Three qubits, and one mode with transverse coupling

With Pauli matrices X, Y, Z and an untruncated oscillator a, in units of a's quantum,
H = 1.5(Z₁ + Z₂ + Z₃) + a†a + (0.2(X₁ + X₃) − 0.4X₂)(a + a†).
Bound the ground energy E from below, by sums of squares and by constraints on the ground state's moments.

Bounds are rounded outwards (lower ones down, upper ones up). Gaps and percentages come from the printed numbers.

H is real and commutes with Z₁Z₂Z₃(−1)^(a†a) and the relabelling (3 → 1, 1 → 3). A Ritz state with up to 6 quanta gives E ≤ −4.56474442, which is S ≈ 0.0647 below the uncoupled level at −4.500. Dropping the square A†A with A = 0.2(X₁ + X₃) − 0.4X₂ + a leaves −0.24 + 1.5(Z₁ + Z₂ + Z₃) + 0.16(X₁X₂ + X₂X₃) − 0.08X₁X₃, so E ≥ −4.7500, a gap of 2.9 S.

Any other squares A†A may be dropped too, if what remains acts on the qubits alone. Letting A combine a, a† and qubit operators of the same symmetry gives −4.56539, closing 99.7% of that gap. Further terms in A, the best pair first, with the runners-up in brackets:
Z₂a and Z₂a†: −4.564767, 99.99% closed (in their place, the pair with Z₁Z₂Z₃a would reach about −4.564777 and that with Z₁Z₃a −4.564866).

Pruned and rounded, such a certificate is H = R + Σ Qᵢⱼvᵢ†vⱼ, with Q positive semidefinite and given by its lower triangle:
v = (X₁ + X₃, i(Y₁ + Y₃), X₂, iY₂, a, a†),
Q = [0.19; −0.187, 0.187; −0.195, 0.191, 0.579; 0.186, −0.187, −0.555, 0.544; 0.126, −0.077, −0.252, 0.15, 0.95; 0.074, −0.077, −0.148, 0.15, 0, 0.05].
Expanding reproduces H's terms with oscillators, here up to adjoints and relabelling:
X₁a: 0.126 + 0.074 = 0.2
X₂a: −0.252 − 0.148 = −0.4
a†a: 0.95 + 0.05 = 1
iY₁a: 0.077 − 0.077 = 0
iY₂a: −0.15 + 0.15 = 0
What remains is R = −1.927 + 1.126(Z₁ + Z₃) + 0.39Z₂ + 0.39(X₁X₂ + X₂X₃) + 0.374(Y₁Y₂ − Y₁Y₃ + Y₂Y₃) − 0.38X₁X₃, whose lowest eigenvalue gives E ≥ −4.57. This short version closes 97% of the first gap.

Allowing every A that is linear in the oscillator is the same as minimizing ⟨H⟩ over moments of degree 2 with all ⟨A†A⟩ ≥ 0, and gives −4.56474443. An eigenstate also has ⟨[H, O]⟩ = 0.
A ground state has ⟨O†[H, O]⟩ ≥ 0 as well, since O cannot lower its energy. One case limits the fourth moment:
O = a²: ⟨0.4(X₁a†²a + X₃a†²a) − 0.8X₂a†²a + 2a†²a²⟩ ≤ 0.

With O running over the products whose commutator fits the degree, and ⟨Oᵢ†[H, Oⱼ]⟩ a positive matrix, these constraints leave the bound at −4.56474443, a gap of 1.5e-7 S, both at degree 2 (67 moments, 0.2 s) and at degree 4 (161 moments, 1 s). The solver's residuals are bounded with the ground state's ‖aᵏψ‖ ≤ 0.8ᵏ, which follows from taking those powers for O. Maximizing ⟨H⟩ under all the constraints gives E ≤ −4.5647443 with no trial state.

With ⟨H⟩ held below the Ritz bound, the squares and commutators of degree 4, with the limits on fourth moments, enclose these moments of the equal mixture of ground states:
moment | optimum with squares of degree 2 (uncertified) | proved
⟨Z₁⟩ | −0.994 | [−0.9938, −0.9937]
⟨Z₂⟩ | −0.977 | [−0.9770, −0.9769]
⟨X₁a⟩ | −0.061 | [−0.0606, −0.0605]
⟨X₂a⟩ | 0.115 | [0.1147, 0.1148]
⟨a²⟩ | 0.070 | [0.0701, 0.0702]
⟨a†a⟩ | 0.022 | [0.0222, 0.0223]